Temple's bound with a proved gap for a 12-site piece of the triangular lattice in the Hubbard model

The sites, with one orbital each, lie on a triangular grid:

   1   2   3   4       5
 6   7       8   9  10  11
          12

The 16 nearest-neighbour bonds are 1–2–3–4, 6–7, 8–9–10–11, 1–6, 1–7, 2–7, 3–8, 4–8, 4–9, 5–10, 5–11 and 8–12. The Hamiltonian is H = −t Σ hᵢⱼ + Σ εᵢnᵢ + U Σ nᵢ↑nᵢ↓, where hᵢⱼ = Σσ (c†ᵢσ cⱼσ + h.c.) hops along a bond. Here t = 1 and U = 2, so energies are in units of t. The site energy εᵢ is 1 on site 9, and 0 elsewhere.

With five electrons and total spin 1/2, this finite lattice model has 8,580 multiplets, with energies E₀ ≤ E₁ ≤ …. We bound E₀ from both sides, using only products of the Hamiltonian with vectors.

Bounds are rounded outwards: lower ones (including Temple's ρ) down, and upper ones (the mean energies) up. Differences and percentages come from the printed numbers.

Temple's inequality says that a state with mean energy m and variance σ² gives E₀ ≥ m − σ²/(ρ − m), provided that m < ρ ≤ E₁. It follows from ⟨(H − E₀)(H − ρ)⟩ ≥ 0. A Ritz value for E₁ is an upper bound, so it can't serve as ρ. But the repulsion is positive, so no level Eⱼ falls as U grows, and at U = 0 all are known. The one-electron levels are −2.8405, −2.4685, −2.0277, −0.5340, −0.2027, 0.4207, 1 (three times), 1.4016, 1.7916 and 2.4595. Listing their occupations from the lowest up, the free doublets begin:

level | occupations | energy
E₀ | 221 | −12.6457
E₁ | 212 | −12.2049
E₂ | 122 | −11.8329
E₃ | 2201 | −11.1520
E₄ | 22001 | −10.8207
E₅–E₆ | 2111 | −10.7112

The free E₁ gives ρ = −12.205, but at U = 2 the best trial state has m = −11.788665, which is above it. So start from E₃ ≥ −11.152 and raise U in steps, with the start and the steps planned from the numerical low spectrum up to the final U. Eⱼ ≥ x means that at most j levels lie below x, so finding i of them in a window under x leaves at most j − i below the window, there and at all larger U. Residuals verify each value to 10⁻⁴ (0.1 s in all, without the planning).

U | known | eigenvalues found below that | conclusion
1.35 | E₃ ≥ −11.152 | −11.1578 | E₂ ≥ −11.158
2 | E₂ ≥ −11.158 | −11.2784 | E₁ ≥ −11.279

So ρ = −11.279 is valid at U = 2, whereas such a chain from E₂ is estimated to end near −11.86. The trial states are Lanczos vectors grown from the free ground doublet, which has Σ⟨nᵢ↑nᵢ↓⟩ = 2×0.087 + 0.049 + 0.044 + 0.064 + 2×0.010 + 0.031 + 0.101 + 0.016 + 0.027 + 0.002 = 0.528, and so m ≈ −12.6457 + 2×0.528. The tridiagonal matrix begins with −11.59, −3.52, −1.46, 0.26, −2.17 on its diagonal and 1.24, 2.00, 5.46, 4.06 beside it. Lehmann's bound is Temple's for the vector of the same Krylov space that makes it highest. Widths are shares of the 0.200 that m gains in all.

Lanczos steps | m ≥ E₀ | σ² | ρ − m | Temple | width | Lehmann | width
0 | −11.589 | 1.53 | 0.310 | −16.6 | 2506% | −16.6 | 2506%
1 | −11.775 | 0.0880 | 0.496 | −11.96 | 93% | −11.95 | 88%
2 | −11.7839 | 0.0269 | 0.5049 | −11.838 | 27% | −11.824 | 20%
3 | −11.7869 | 0.00544 | 0.5079 | −11.798 | 5.6% | −11.7953 | 4.2%
4 | −11.78765 | 0.00233 | 0.50865 | −11.7923 | 2.3% | −11.7906 | 1.5%
6 | −11.78821 | 0.00100 | 0.50921 | −11.7902 | 1.0% | −11.78891 | 0.35%
8 | −11.78848 | 0.000588 | 0.50948 | −11.7897 | 0.61% | −11.78871 | 0.12%
10 | −11.788621 | 0.000206 | 0.509621 | −11.78903 | 0.20% | −11.788676 | 0.028%
12 | −11.7886567 | 0.0000385 | 0.5096567 | −11.788733 | 0.038% | −11.788670 | 0.0067%
15 | −11.788665 | 0.0000047 | 0.509665 | −11.788675 | 0.0050% | −11.788667 | 0.0010%

Taking E₀ ≈ −11.788665, after one step the upper bound is off by 0.014 and Temple's by 0.17. The inequality allows the admixed states to sit at ρ, 0.510 above E₀, while their typical excitation energy σ²/(m − E₀) is 0.0880/0.014 ≈ 6.3. Temple's last bound is −11.788675, and Lehmann's best gives −11.788667 ≤ E₀ ≤ −11.788665. This doublet is nondegenerate, with the next at least 0.509665 higher.